Two-electron density-matrix bounds for fluorine azide (FNNN) with N2–N3 at 1.9 Å, (8e, 8o)

The model geometry is planar Cs, with these bond lengths in Å: N1–F 1.35; N1–N2 1.24; N2–N3 1.13. Angles: N1–N2–N3 180°, F–N1–N2 113°. From there N2–N3 is set to 1.9 Å, the pieces moving rigidly. H is the Coulomb Hamiltonian of 8 electrons in the 8 natural orbitals of a ¹A′ CASSCF/cc-pVDZ solution, with 11 inner orbitals (9 a′, 2 a″) kept full. This finite model is defined by its integrals in double precision, and its lower bounds say nothing about the continuum.

Orbitals (Cs labels; main atomic weights):
1 (a′): σ(N1–F); F 2p 56%, N1 2p 36%
2 (a′): σ(N2–N3); N2 2p 38%, N2 2s 34%
3 (a″): N3 2pπ
4 (a′): in-plane π(N2–N3); N2 2p 49%, N3 2p 44%
5 (a′): in-plane π*(N2–N3); N3 2p 56%, N2 2p 38%
6 (a′): σ*(N2–N3); N3 2p 81%, N2 2s 9%
7 (a″): π*(N–N); N2 2p 44%, N1 2p 38%
8 (a′): σ*(N1–F); N1 2p 48%, F 2p 29%

The determinant Φ with occupations |22220000⟩ lies at −262.3040 hartree. E is H's lowest singlet eigenvalue, in millihartree (mEh) from there, and −E will be called the correlation energy. How closely does each positivity condition bound E, and what does it forbid?

Energy bounds are rounded outwards (lower ones down, upper ones up). The gaps and percentages that follow come from the printed numbers, and are rounded down where marked ≥.

⟨H⟩ is linear in the one- and two-electron density matrices (the moments), so its minimum under conditions that every state obeys is a lower bound, here certified in interval arithmetic. The minimizing moments are called the optimum. With annihilators a, occupations n = a†a and their total N, ⟨B†B⟩ ≥ 0 for any linear combination B of monomials aa (D), a†a† (Q) or a†a (G). For aaa (T1) or a†aa (T2), the three-electron terms cancel in ⟨B†B + BB†⟩ ≥ 0. The moments are spin-invariant, and obey the sum rules ⟨X(N − 8)⟩ = ⟨XS_z⟩ = 0 for X = 1 or a†a. So the 8 electrons form 10 singlet and 18 triplet pairs, as do the 8 holes. The 616 distinct moments fill blocks of these sizes.
operators | A′ | A″
D, Q, spin 0 | 24 | 12
D, Q, spin 1 | 16 | 12
G, spin 0 | 40 | 24
G, spin 1 | 40 | 24
T1, spin 1/2 | 94 | 74
T1, spin 3/2 | 26 | 30
T2, spin 1/2 | 288 | 224
T2, spin 3/2 | 120 | 104

H couples Φ by V = 208 mEh to a function with occupations |22202000⟩ that lies Δ = 204 above it, so those two alone reach about Δ/2 − √(V² + Δ²/4) = −130. Full CI (924 ¹A′ functions) gives a state Ψ with the leading weights |22220000⟩ 0.712, |22202000⟩ 0.178, |21211100⟩ 0.017, |22111010⟩ 0.014, |21120110⟩ 0.013, |02220002⟩ 0.011 and occupations 1.959, 1.931, 1.923, 1.557, 0.447, 0.083, 0.059, 0.041. Ψ proves E ≤ −233.98 and is numerically exact, so a lower bound's gap to that is its own slack. Among cheaper upper bounds, CISD (87 functions) gives −197, CISDT (299 functions) gives −207 and CISDTQ (625 functions) gives −230.8.

In the ladder, Pauli caps each spin orbital at one electron. An eigenvalue is the least value of a condition's mean square over B with coefficients of norm 1, and the last column has those below −10⁻⁵ of the next two conditions, at each optimum.
conditions | E ≥ | gap | gap over −E | seconds | eigenvalues
D | −4759 | 4525.02 | 1934% | 0.3 | Q −3.0, G −12
D+Pauli | −3613 | 3379.02 | 1444% | 0.4 | Q −1.0, G −6.0
DQ | −2133 | 1899.02 | 812% | 0.4 | G −3.0, T1 −0.50
DG | −275.4 | 41.42 | 18% | 0.5 | Q −0.16, T1 −0.16
DQG | −261.0 | 27.02 | 12% | 0.7 | T1 −0.026, T2 −0.040
DQG+T1 | −246.45 | 12.47 | 5.3% | 1.4 | T2 −0.012
DQG+T2 | −236.49 | 2.51 | 1.1% | 7.7 | T1 −0.00031
DQG+T1+T2 | −236.48 | 2.50 | 1.1% | 8.0 | –

D alone lets orbital 1 [σ(N1–F)] hold 3.97 electrons, and Pauli closes 25% of the D gap.

The D+Pauli optimum violates Q, for example on orbital 1 [σ(N1–F)]. For B = a†₁↑a†₁↓, B†B = (1−n₁↑)(1−n₁↓) = 1 − n₁↑ − n₁↓ + n₁↑n₁↓ has the mean 0.017 in Ψ, but −0.968 in that optimum. In all, Q closes 44% of the D+Pauli gap. Imposing this inequality alone gives E ≥ −3159, or 31% of the gain from Q.

The DQ optimum violates G, for example on orbitals 1 [σ(N1–F)], 2 [σ(N2–N3)], 6 [σ*(N2–N3)] and 8 [σ*(N1–F)]. Take B₁ = a†₂↑a₁↓ and B₂ = a†₆↑a₈↓.
rounded mean of | Ψ | DQ
B₁†B₁ = n₁↓(1−n₂↑) = n₁↓ − n₁↓n₂↑ | 0.033 | −0.233
B₂†B₂ = (1−n₆↑)n₈↓ = n₈↓ − n₆↑n₈↓ | 0.019 | −0.326
B₁†B₂ = a†₁↓a₂↑a†₆↑a₈↓ = a†₁↓a†₆↑a₈↓a₂↑ | −0.003 | 1.028
The last column's −0.326 for B₂ is already impossible, and the cross term makes it worse. For B = B₁ − B₂, ⟨B†B⟩ = −0.233 − 0.326 − 2×1.028 = −2.615, against 0.058 in Ψ. In all, G closes 99% of the DQ gap. Imposing this 2×2 block alone gives E ≥ −2031, or 5.4% of the gain from G. All of G on these 4 orbitals gives E ≥ −1714, or 22% of that gain.

The DG optimum violates Q, for example on orbitals 4 [in-plane π(N2–N3)] and 5 [in-plane π*(N2–N3)]. Take B₁ = a†₅↑a†₅↓ and B₂ = a†₄↑a†₄↓.
rounded mean of | Ψ | DG
B₁†B₁ = (1−n₅↑)(1−n₅↓) = 1 − n₅↑ − n₅↓ + n₅↑n₅↓ | 0.756 | 0.691
B₂†B₂ = (1−n₄↑)(1−n₄↓) = 1 − n₄↑ − n₄↓ + n₄↑n₄↓ | 0.201 | 0.145
B₁†B₂ = a₅↓a₅↑a†₄↑a†₄↓ = a†₄↑a†₄↓a₅↓a₅↑ | −0.382 | −0.378
In the last column the cross term's size exceeds the Cauchy–Schwarz limit √(0.691×0.145) = 0.317. For B = B₁ + 2B₂, ⟨B†B⟩ = 0.691 + 4×0.145 − 4×0.378 = −0.241, against 0.032 in Ψ. In all, Q closes 35% of the DG gap. Imposing this 2×2 block alone gives E ≥ −274.5, or 6.3% of the gain from Q. All of Q on these 2 orbitals gives E ≥ −273.4, or 14% of that gain.

The DQG optimum violates T1, for example on orbitals 2 [σ(N2–N3)], 6 [σ*(N2–N3)] and 7 [π*(N–N)]. Take B₁ = a₇↓a₇↑a₂↑ and B₂ = a₆↓a₆↑a₂↑ (braces are anticommutators).
rounded mean of | Ψ | DQG
{B₁†, B₁} = n₂↑n₇↑n₇↓ + (1−n₂↑)(1−n₇↑)(1−n₇↓) = 1 − n₂↑ − n₇↑ − n₇↓ + n₂↑n₇↑ + n₂↑n₇↓ + n₇↑n₇↓ | 0.022 | 0.015
{B₂†, B₂} = n₂↑n₆↑n₆↓ + (1−n₂↑)(1−n₆↑)(1−n₆↓) | 0.012 | 0.008
{B₁†, B₂} = [n₂↑ + (1−n₂↑)]a†₇↑a†₇↓a₆↓a₆↑ = a†₇↑a†₇↓a₆↓a₆↑ | 0.010 | 0.018
In the last column the cross term's size exceeds the Cauchy–Schwarz limit √(0.015×0.008) = 0.011. For B = B₁ − B₂, ⟨B†B + BB†⟩ = 0.015 + 0.008 − 2×0.018 = −0.013, against 0.014 in Ψ. In all, T1 closes 54% of the DQG gap. Imposing this 2×2 block alone gives E ≥ −260.8, or 1.4% of the gain from T1. All of T1 on these 3 orbitals gives E ≥ −260.7, or 2.1% of that gain.

The DQG optimum violates T2, for example on orbitals 5 [in-plane π*(N2–N3)], 6 [σ*(N2–N3)] and 7 [π*(N–N)]. Take B₁ = a†₆↓a₇↑a₅↑ and B₂ = a†₇↓a₆↑a₅↑.
rounded mean of | Ψ | DQG
{B₁†, B₁} = n₅↑(1−n₆↓)n₇↑ + (1−n₅↑)n₆↓(1−n₇↑) = n₆↓ − n₅↑n₆↓ + n₅↑n₇↑ − n₆↓n₇↑ | 0.019 | 0.013
{B₂†, B₂} = n₅↑n₆↑(1−n₇↓) + (1−n₅↑)(1−n₆↑)n₇↓ | 0.015 | 0.000
{B₁†, B₂} = −[n₅↑ + (1−n₅↑)]a†₇↑a†₇↓a₆↓a₆↑ = −a†₇↑a†₇↓a₆↓a₆↑ | −0.010 | −0.018
In the last column B₂ has a mean square of about zero, which by Cauchy–Schwarz leaves no room for such a cross term. For B = B₁ + B₂, ⟨B†B + BB†⟩ = 0.013 + 0.000 − 2×0.018 = −0.023, against 0.014 in Ψ. In all, T2 closes 91% of the DQG gap. Imposing this 2×2 block alone gives E ≥ −260.5, or 2.0% of the gain from T2. All of T2 on these 3 orbitals gives E ≥ −260.5, or 2.0% of that gain.

The DQG+T1 optimum violates T2, for example on orbitals 2 [σ(N2–N3)], 3 [N3 2pπ], 4 [in-plane π(N2–N3)] and 7 [π*(N–N)]. Take B₁ = a†₂↓a₃↑a₂↑, B₂ = a†₄↓a₄↑a₃↑ and B₃ = a†₇↓a₇↑a₃↑.
rounded mean of | Ψ | DQG+T1
{B₁†, B₁} = n₂↑(1−n₂↓)n₃↑ + (1−n₂↑)n₂↓(1−n₃↑) = n₂↓ − n₂↑n₂↓ + n₂↑n₃↑ − n₂↓n₃↑ | 0.0191 | 0.0169
{B₂†, B₂} = n₃↑n₄↑(1−n₄↓) + (1−n₃↑)(1−n₄↑)n₄↓ | 0.0137 | 0.0143
{B₃†, B₃} = n₃↑n₇↑(1−n₇↓) + (1−n₃↑)(1−n₇↑)n₇↓ | 0.0070 | 0.0064
{B₁†, B₂} = −[n₃↑ + (1−n₃↑)]a†₂↑a†₄↓a₄↑a₂↓ = −a†₂↑a†₄↓a₄↑a₂↓ | 0.0081 | 0.0116
{B₁†, B₃} = −[n₃↑ + (1−n₃↑)]a†₂↑a†₇↓a₇↑a₂↓ = −a†₂↑a†₇↓a₇↑a₂↓ | −0.0037 | −0.0045
{B₂†, B₃} = [n₃↑ + (1−n₃↑)]a†₄↑a†₇↓a₇↑a₄↓ = a†₄↑a†₇↓a₇↑a₄↓ | 0.0019 | 0.0047
For B = B₁ − B₂ + B₃, the last column gives ⟨B†B + BB†⟩ = 0.0169 + 0.0143 + 0.0064 − 2×0.0116 − 2×0.0045 − 2×0.0047 = −0.0040, against 0.0124 in Ψ. In all, T2 closes 80% of the DQG+T1 gap. Imposing this 3×3 block alone gives E ≥ −246.42, or 0.3% of the gain from T2. All of T2 on these 4 orbitals gives E ≥ −246.38, or 0.7% of that gain.

The optima's moments, here and above, are uncertified. In this selection, n with no arrow counts both spins, and S is an orbital's spin.
rounded mean of | Ψ | DQG+T1+T2 | DQG+T1 | DQG | DQ
n₁ | 1.959 | 1.959 | 1.956 | 1.955 | 1.000
n₂ | 1.931 | 1.927 | 1.921 | 1.912 | 1.000
n₃ | 1.923 | 1.909 | 1.882 | 1.863 | 1.000
n₄ | 1.557 | 1.559 | 1.580 | 1.558 | 1.000
n₅ | 0.447 | 0.447 | 0.441 | 0.468 | 1.000
n₆ | 0.083 | 0.089 | 0.098 | 0.101 | 1.000
n₇ | 0.059 | 0.068 | 0.080 | 0.098 | 1.000
n₈ | 0.041 | 0.041 | 0.043 | 0.045 | 1.000
a†₅↑a†₅↓a₄↓a₄↑ | −0.382 | −0.379 | −0.368 | −0.375 | 0.002
a†₈↑a†₈↓a₁↓a₁↑ | −0.122 | −0.122 | −0.123 | −0.130 | 0.012
a†₆↑a†₆↓a₃↓a₃↑ | −0.090 | −0.093 | −0.097 | −0.109 | 0.000
S₂·S₆ | −0.024 | −0.024 | −0.024 | −0.026 | −0.024
S₃·S₇ | −0.021 | −0.025 | −0.032 | −0.036 | 1.125

So −236.48 ≤ E ≤ −233.98. CISD provably holds at least 197/261.0 ≥ 75.4% of the correlation energy by DQG, and 197/236.48 ≥ 83.3% by DQG+T1+T2.